Delsarte–Yudin bounds for 40 pure states on ℂP⁴ with the Riesz repulsion 1/r²

N = 40 pure states of a system with 5 levels act as classical particles. Unit vectors x and y have the distance r = √(1 − |⟨x,y⟩|²). The energy E sums 1/r² over all 780 pairs, and E₀ is its minimum.

Bounds are rounded outwards (lower ones down, upper ones up) after allowing for numerical error, which can move even a round value. Gaps come from the printed bounds.

With t = |⟨x,y⟩|², a pair has f(t) = 1/(1 − t). The zonal polynomials of ℂP⁴ are P₁ = (5t − 1)/4, P₂ = (21t² − 12t + 1)/10, P₃ = (84t³ − 84t² + 21t − 1)/20, P₄ = (330t⁴ − 480t³ + 216t² − 32t + 1)/35, … By the addition theorem, each structure factor S_k = 1 + (1/20) Σ_pairs P_k(t) is a sum of squares. For h = Σ c_k P_k,
E = 800 c₀ − 20 h(1) + Σ_pairs (f − h) + 20 Σ_(k≥1) c_k S_k,
so E₀ ≥ 800 c₀ − 20 h(1) if h ≤ f and c₁, c₂, … ≥ 0.

Where should h touch f? The uniform moments are ⟨t^j⟩ = 1/5, 1/15, 1/35, … If S₁ to S_m vanished, a particle's 39 partners would have Σ t^j = 40⟨t^j⟩ − 1 = 7, 5/3, 1/7, … up to j = m. Rule m, the Gauss or Radau quadrature for these sums, puts w partners at each root t of a polynomial. As f's derivatives are nonnegative, its Hermite interpolant there is an h ≤ f. Each has c_k ≥ 0, and proves E₀ ≥ 20 Σ w f. The last column is the rule's own 1 + Σ w P_(m+1)(t), which no real configuration can make negative. All entries are calculated from the unrounded t and w.
m | polynomial | t (w) | f(t) | lower bound | S_(m+1)
1 | 39t − 7 | 7/39 (39) | 1.219 | 950.6 | −0.86
2 | t(21t − 5) | 0 (9.6), 5/21 (29.4) | 1.000, 1.313 | 963.749 | 1.1
At m = 3, 63t² + 24t − 7 has a root outside (0, 1). Rule 2 has S₄ = 1.4, S₅ = 0.57, S₆ = 1.2, S₇ = 0.96, S₈ = 0.99, and nothing negative up to k = 14, so by duality those degrees add nothing.

For an explicit h of degree 2, round the nodes to 0, 0.25, 0.25 (doubled where h is tangent). Calculated unrounded and shown to 6 decimals, f's divided differences are
order 0: 1, 1.333333, 1.333333
order 1: 1.333333, 1.777778
order 2: 1.777778
h = 1 + 1.333333t + 1.777778t(t − 0.25)
= 1 + 0.888889t + 1.777778t²
= 1.296296 + 1.52381 P₁ + 0.846561 P₂.
Here f − h = t(t − 0.25)² f⁽³⁾(ξ)/6 ≥ 0, h(1) = 3.666667 and E₀ ≥ 963.70.

The best of 1000 numerical descents has, numerically, 4 kinds of site (16 + 12 + 8 + 4), with t from 0 to 0.354. Its verified energy gives 963.749 ≤ E₀ ≤ 964.602. Random positions average 1040.00, so the correlation energy (the amount that the upper bound saves) is 75.40. Relative to the correlation energy, the gap is 19% at degree 1 and 1.1% at 2.

Of the remaining gap of 0.853, Σ (f − h) supplies 92.3% (all shares are uncertified, and from unrounded values). Here the trial's pairs are assigned to the relaxed optimum's nearest shell in t:
r | partners, relaxed | partners, trial | share of gap
0.873 | 29.4 | 29.5 | 74.5%
1.000 | 9.60 | 9.5 | 17.8%
The S_k supply 7.7%. Forbidding P_k at degree 2 adds the last column to the relative gap. A 0 means zero within the solvers' tolerance.
k | c_k | relaxed S_k | trial S_k | share of gap | loss
1 | 1.51 | 0 | 0.00043 | 1.5% | 244%
2 | 0.820 | 0 | 0.0032 | 6.2% | 17%

No slack term can exceed the gap, so a ground state has every r ≥ 0.54 (by interval bounds on the last f − h; the trial's least is 0.803) and S₁ ≤ 0.853/(20c₁) ≤ 0.029.